Stability against breakup of charges (−1, −2, +6, −3) of masses (2, 1.5, 1, 1)

Four point charges move in continuous three-dimensional space, with H = Σ pᵢ²/2mᵢ + Σᵢ<ⱼ qᵢqⱼ/rᵢⱼ and ħ = 1. Particles 1 to 4 have charges −1, −2, +6, −3 and masses 2, 1.5, 1, 1. E is the bottom of the spectrum, at zero total momentum. Labels such as 13 name groups of particles. Is there a bound state, and by how much?

All bounds are rounded outwards (lower ones down, upper ones up). Percentages come from the printed numbers and, except the first trial function's, are rounded down.

By the HVZ theorem the continuum starts at the lowest breakup into two fragments. A trial energy proves binding only against lower bounds on those. A fragment with no attraction counts as 0, and a pair with attraction −g/r and ν = 1/mᵢ + 1/mⱼ has −g²/(2ν). Triples are bounded below by a verified local energy (Barta) or by their pairs. Upper bounds come from Gaussians or from their own breakups. Rounded outwards:
13: g = 6, ν = 1.5, energy −12
23: g = 12, ν = 5/3, energy −43.2
34: g = 18, ν = 2, energy −81
123: [−51.610, −51.527], at least 19% below its pair 23
134: [−85.869, −85.725], at least 5.8% below its pair 34
234: [−100.118, −99.931], at least 23% below its pair 34

The breakups are:
fragments | their charges | energy
234 + 1 | +1, −1 | [−100.118, −99.931]
134 + 2 | +2, −2 | [−85.869, −85.725]
12 + 34 | −3, +3 | −81
123 + 4 | +3, −3 | [−51.610, −51.527]
14 + 23 | −4, +4 | −43.2
13 + 24 | +5, −5 | −12
124 + 3 | −6, +6 | 0
The lowest is 234 + 1. If the lowest breakup has oppositely charged fragments, their 1/r tail binds them. Here every breakup is of that type. So the system is bound whatever a trial function gives.

A first trial function is exp(−Σ aᵢⱼrᵢⱼ²), with a₁₃ = 0.15, a₂₃ = 6.5, a₃₄ = 21 and the rest zero. Its kinetic energy is (3/2)Σaν ≈ (3/2)(0.15 × 1.5 + 6.5 × 5/3 + 21 × 2) ≈ 79.6. Each ⟨1/r⟩ is √(8/(πΩ)), where Ω is the pair's resistance in a network of conductances aᵢⱼ: Ω₁₂ = 6.821, Ω₁₃ = 6.667, Ω₁₄ = 6.714, Ω₂₃ = 0.1538, Ω₂₄ = 0.2015, Ω₃₄ = 0.04762. The potential energy is 2 × 0.6110 − 6 × 0.6180 + 3 × 0.6159 − 12 × 4.069 + 6 × 3.555 − 18 × 7.313 ≈ −159.8. The total, about −80.2, is 20% short of −100.118.

Sums of such Gaussians, with every aᵢⱼ locally optimized as a random search adds terms, under a growing cap on their widths, give in ball arithmetic the upper bounds U. Margins are relative, and rounded down.
Gaussians | U | margin below −100.118 | below −99.931 (no proof) | seconds
1 | −82.6 | −17.5% | −17.4% | 0.02
3 | −96.5 | −3.62% | −3.44% | 0.07
8 | −99.9 | −0.218% | −0.0311% | 0.2
20 | −100.598 | 0.479% | 0.667% | 0.8
60 | −100.787 | 0.668% | 0.856% | 2.3
200 | −100.809 | 0.690% | 0.878% | 12

U first passes −100.118 with 20 Gaussians. The system is bound, by at least 0.691. A separate splitting of H into triples gives E ≥ −101.84, so the binding energy is at most 1.91.

In the last trial state (⟨1/r⟩ is rounded so as to raise the energy, and ⟨r⟩ is uncertified):
pairs | qᵢqⱼ | ⟨1/r⟩ | ⟨r⟩ | ⟨r⟩ of the pair alone
12 | +2 | 1.6285 | 0.911 | –
13 | −6 | 1.8086 | 0.889 | 0.375
14 | +3 | 1.7051 | 0.899 | –
23 | −12 | 5.9552 | 0.260 | 0.208
24 | +6 | 4.4443 | 0.301 | –
34 | −18 | 8.5745 | 0.177 | 0.167